E⊗e Jahn–Teller model with spin–orbit splitting: which of two sectors lies lower

A doublet (σz = ±1, σ₊ = σ₋† = |↑⟩⟨↓|) couples to the two circular components a and b of an untruncated vibration. In units of a's quantum,
H = a†a + b†b + 0.25σz + 0.4(aσ₊ + a†σ₋) + 0.4(b†σ₊ + bσ₋).
E₁ is the lowest energy among the states that H connects to |0,0,↑⟩ (no quanta in a, none in b), and E₂ the same for |0,1,↓⟩. Enclose E₂ − E₁.

Bounds are rounded outwards (lower ones down, upper ones up), and pivots are rounded down. Gaps come from the printed numbers.

First sector. bσ₋ annihilates |0,0,↑⟩, and a†σ₋ and b†σ₊ alternately generate |0,0,↑⟩, |1,0,↓⟩, |1,1,↑⟩, |2,1,↓⟩, |2,2,↑⟩, …. In this chain d(n) = ⟨n|H|n⟩ and β(n) = ⟨n−1|H|n⟩², counting sites from 0.
|j,j,↑⟩: d(2j) = j + j + 0.25 = 2j + 0.25, β(2j) = 0.16j.
|j+1,j,↓⟩: d(2j+1) = (j+1) + j − 0.25 = 2j + 0.75, β(2j+1) = 0.16(j+1).
Thus d = 0.25, 0.75, 2.25, 2.75, 4.25, 4.75, 6.25, 6.75, … and β = 0, 0.16, 0.16, 0.32, 0.32, 0.48, 0.48, 0.64, ….

Second sector. aσ₊ annihilates |0,1,↓⟩, and b†σ₊ and a†σ₋ alternately generate |0,1,↓⟩, |0,2,↑⟩, |1,2,↓⟩, |1,3,↑⟩, |2,3,↓⟩, ….
|j,j+1,↓⟩: d(2j) = j + (j+1) − 0.25 = 2j + 0.75, β(2j) = 0.16j.
|j,j+2,↑⟩: d(2j+1) = j + (j+2) + 0.25 = 2j + 2.25, β(2j+1) = 0.16(j+2).
Thus d = 0.75, 2.25, 2.75, 4.25, 4.75, 6.25, 6.75, 8.25, … and β = 0, 0.32, 0.16, 0.48, 0.32, 0.64, 0.48, 0.8, ….

In the first sector, ψ = (10, −6, 1) has Σψ² = 137 and Σdψ² = 25 + 27 + 2.25 = 54.25, and the links subtract 2(60√0.16 + 6√0.16) ≥ 52.8, so ⟨H⟩ ≤ (54.25 − 52.8)/137 ≤ 0.011. For any weight q > 0, a link can lower the energy by at most qψ(n)² + (β/q)ψ(n−1)², by a completed square. So H ≥ diag R, with R(n) = d(n) − q(n) − β(n+1)/q(n+1) and q(0) = 0. In the second sector, q(2j) = j and q(2j+1) = j+2 give
R(2j) = 2j + 0.75 − j − 0.16 = j + 0.59,
R(2j+1) = 2j + 2.25 − (j+2) − 0.16 = j + 0.09.
Beyond site 3, R(n) ≥ R(5) = 2.09 ≥ x = 0.551, so there the pivots of H − x, eliminated inwards by p(n) = d(n) − x − β(n+1)/p(n+1), are at least q(n). From q(4) = 2, rounding down:
p(3): 3.699 − 0.32/2 → 3.539
p(2): 2.199 − 0.48/3.539 → 2.063
p(1): 1.699 − 0.16/2.063 → 1.621
p(0): 0.199 − 0.32/1.621 → 0.001
All are positive, so E₂ ≥ 0.551 > 0.011 ≥ E₁.

Conversely, for E₂, ψ = (20, −7, 1) has Σψ² = 450 and Σdψ² = 300 + 110.25 + 2.75 = 413, and the links subtract 2(140√0.32 + 7√0.16) ≥ 163.99, so ⟨H⟩ ≤ (413 − 163.99)/450 ≤ 0.554. For E₁, q(2j) = 1.25j and q(2j+1) = 1.25(j+1) give
R(2j) = 2j + 0.25 − 1.25j − 0.128 = 0.75j + 0.122,
R(2j+1) = 2j + 0.75 − 1.25(j+1) − 0.128 = 0.75j − 0.628.
Beyond site 3, R(n) ≥ R(5) = 0.872 ≥ x = 0.008, and from q(4) = 2.5:
p(3): 2.742 − 0.32/2.5 → 2.614
p(2): 2.242 − 0.32/2.614 → 2.119
p(1): 0.742 − 0.16/2.119 → 0.666
p(0): 0.242 − 0.16/0.666 → 0.001
Hence 0.54 ≤ E₂ − E₁ ≤ 0.554 − 0.008 = 0.546.

With more digits, and the two gaps' sum relative to the splitting of about 0.543:
last site kept | E₁ | E₂ | both gaps/splitting | decided | time
1 | [−0.006, 0.029] | [0.543, 0.561] | 0.098 | yes | 5 ms
2 | [0.0093, 0.0105] | [0.55236, 0.55298] | 0.0034 | yes | 5 ms
3 | [0.009415, 0.009469] | [0.552461, 0.552486] | 1.5e-4 | yes | 5 ms
So 0.542992 ≤ E₂ − E₁ ≤ 0.543071 from the last row, against 0.5 without the coupling. The last row's upper states have ⟨a†a⟩ ≈ 0.273, ⟨b†b⟩ ≈ 0.00973 and ⟨σz⟩ ≈ 0.473, against ⟨a†a⟩ ≈ 0.00419, ⟨b†b⟩ ≈ 1.11 and ⟨σz⟩ ≈ −0.783 (uncertified).

With the couplings scaled by λ:
λ | E₂ − E₁
0.25 | [0.506, 0.507]
0.5 | [0.520, 0.521]
0.75 | [0.534, 0.535]
1 | [0.542, 0.544]
1.25 | [0.545, 0.546]
1.5 | [0.542, 0.543]
2 | [0.520, 0.521]